Driven two-mode Jaynes–Cummings model with a Stark term: bounds on ⟨b†b⟩

A doublet (σz = ±1, σ₊ = σ₋† = |↑⟩⟨↓|) couples to untruncated oscillators a and b. In units of a's quantum,
H = a†a + b†b + 2.5σz − 0.5σz a†a + 0.4(abσ₊ + a†b†σ₋) + 0.25(σ₊ + σ₋).
Enclose ⟨b†b⟩ in the lowest of the states that H connects to |0,1,↓⟩ (no quanta in a, one in b).

Bounds are rounded outwards (lower ones down, upper ones up), and pivots are rounded down. Widths come from the printed numbers.

abσ₊ annihilates |0,1,↓⟩, and σ₊ and a†b†σ₋ alternately generate |0,1,↓⟩, |0,1,↑⟩, |1,2,↓⟩, |1,2,↑⟩, |2,3,↓⟩, …. In this chain d(n) = ⟨n|H|n⟩ and β(n) = ⟨n−1|H|n⟩², counting sites from 0.
|j,j+1,↓⟩: d(2j) = j + (j+1) − 2.5 + 0.5j = 2.5j − 1.5, β(2j) = 0.16j(j+1).
|j,j+1,↑⟩: d(2j+1) = j + (j+1) + 2.5 − 0.5j = 1.5j + 3.5, β(2j+1) = 0.0625.
Thus d = −1.5, 3.5, 1, 5, 3.5, 6.5, 6, 8, … and β = 0, 0.0625, 0.32, 0.0625, 0.96, 0.0625, 1.92, 0.0625, ….

The lowest state is a trial state for H + εb†b, whose lowest level therefore obeys E(ε) ≤ E(0) + ε⟨b†b⟩. So E(0) is needed from above, and E(±ε) from below. The state ψ = (100, −5, 1) has Σψ² = 10026 and Σdψ² = −15000 + 87.5 + 1 = −14911.5, and the links subtract 2(500√0.0625 + 5√0.32) ≥ 255.6, so ⟨H⟩ ≤ (−14911.5 − 255.6)/10026 ≤ −1.5127. Its own value of b†b, (10000 + 25 + 2)/10026 ≈ 1.00, is no bound.

For ε = 0.05, d(2j) = 2.55j − 1.45 and d(2j+1) = 1.55j + 3.55. For any weight q > 0, a link can lower the energy by at most qψ(n)² + (β/q)ψ(n−1)², by a completed square. So H ≥ diag R, with R(n) = d(n) − q(n) − β(n+1)/q(n+1) and q(0) = 0. The weights q(2j) = j+1 and q(2j+1) = 1 give, for n ≥ 1,
R(2j) = 2.55j − 1.45 − (j+1) − 0.0625 = 1.55j − 2.5125,
R(2j+1) = 1.55j + 3.55 − 1 − 0.16(j+1) = 1.39j + 2.39.
Beyond site 3, R(n) ≥ R(4) = 0.5875 ≥ x = −1.4629, so there the pivots of H − x, eliminated inwards by p(n) = d(n) − x − β(n+1)/p(n+1), are at least q(n). From q(4) = 3, rounding down:
p(3): 6.5629 − 0.96/3 → 6.2429
p(2): 2.5629 − 0.0625/6.2429 → 2.5528
p(1): 5.0129 − 0.32/2.5528 → 4.8875
p(0): 0.0129 − 0.0625/4.8875 → 0.0001
All are positive, so E(0.05) ≥ −1.4629.

For ε = −0.05, d(2j) = 2.45j − 1.55 and d(2j+1) = 1.45j + 3.45. The same q gives R(2j) = 1.45j − 2.6125 and R(2j+1) = 1.29j + 2.29. Beyond site 3, R(n) ≥ R(4) = 0.2875 ≥ x = −1.563, and from q(4) = 3:
p(3): 6.463 − 0.96/3 → 6.143
p(2): 2.463 − 0.0625/6.143 → 2.4528
p(1): 5.013 − 0.32/2.4528 → 4.8825
p(0): 0.013 − 0.0625/4.8825 → 0.0001
So E(−0.05) ≥ −1.563.

Hence ⟨b†b⟩ ≥ (−1.4629 + 1.5127)/0.05 = 0.996 (which is trivial) and ⟨b†b⟩ ≤ (−1.5127 + 1.563)/0.05 = 1.006. With more digits in the energies, and ⟨b†b⟩ ≈ 1.00 as the scale:
last site kept | ε | lower | upper | width/⟨b†b⟩
1 | ±0.1 | 0.9958 | 1.0042 | 0.0084
1 | ±0.01 | 0.958 | 1.042 | 0.084
1 | ±0.001 | 0.58 | 1.42 | 0.84
3 | ±0.1 | 1.000127 | 1.000141 | 1.4e-5
3 | ±0.01 | 1.000126 | 1.000141 | 1.5e-5
3 | ±0.001 | 1.00006 | 1.00020 | 1.4e-4
5 | ±0.1 | 1.000128 | 1.000140 | 1.2e-5
5 | ±0.01 | 1.0001330 | 1.0001343 | 1.3e-6
5 | ±0.001 | 1.00013350 | 1.00013380 | 3.0e-7

The curvature −E″(0) ≈ 1.1e-4 adds about 1.1e-4|ε| to the width at small ε, while errors in the energies are divided by |ε|. From the row with last site 5 and ε = ±0.001, 1.00013350 ≤ ⟨b†b⟩ ≤ 1.00013380.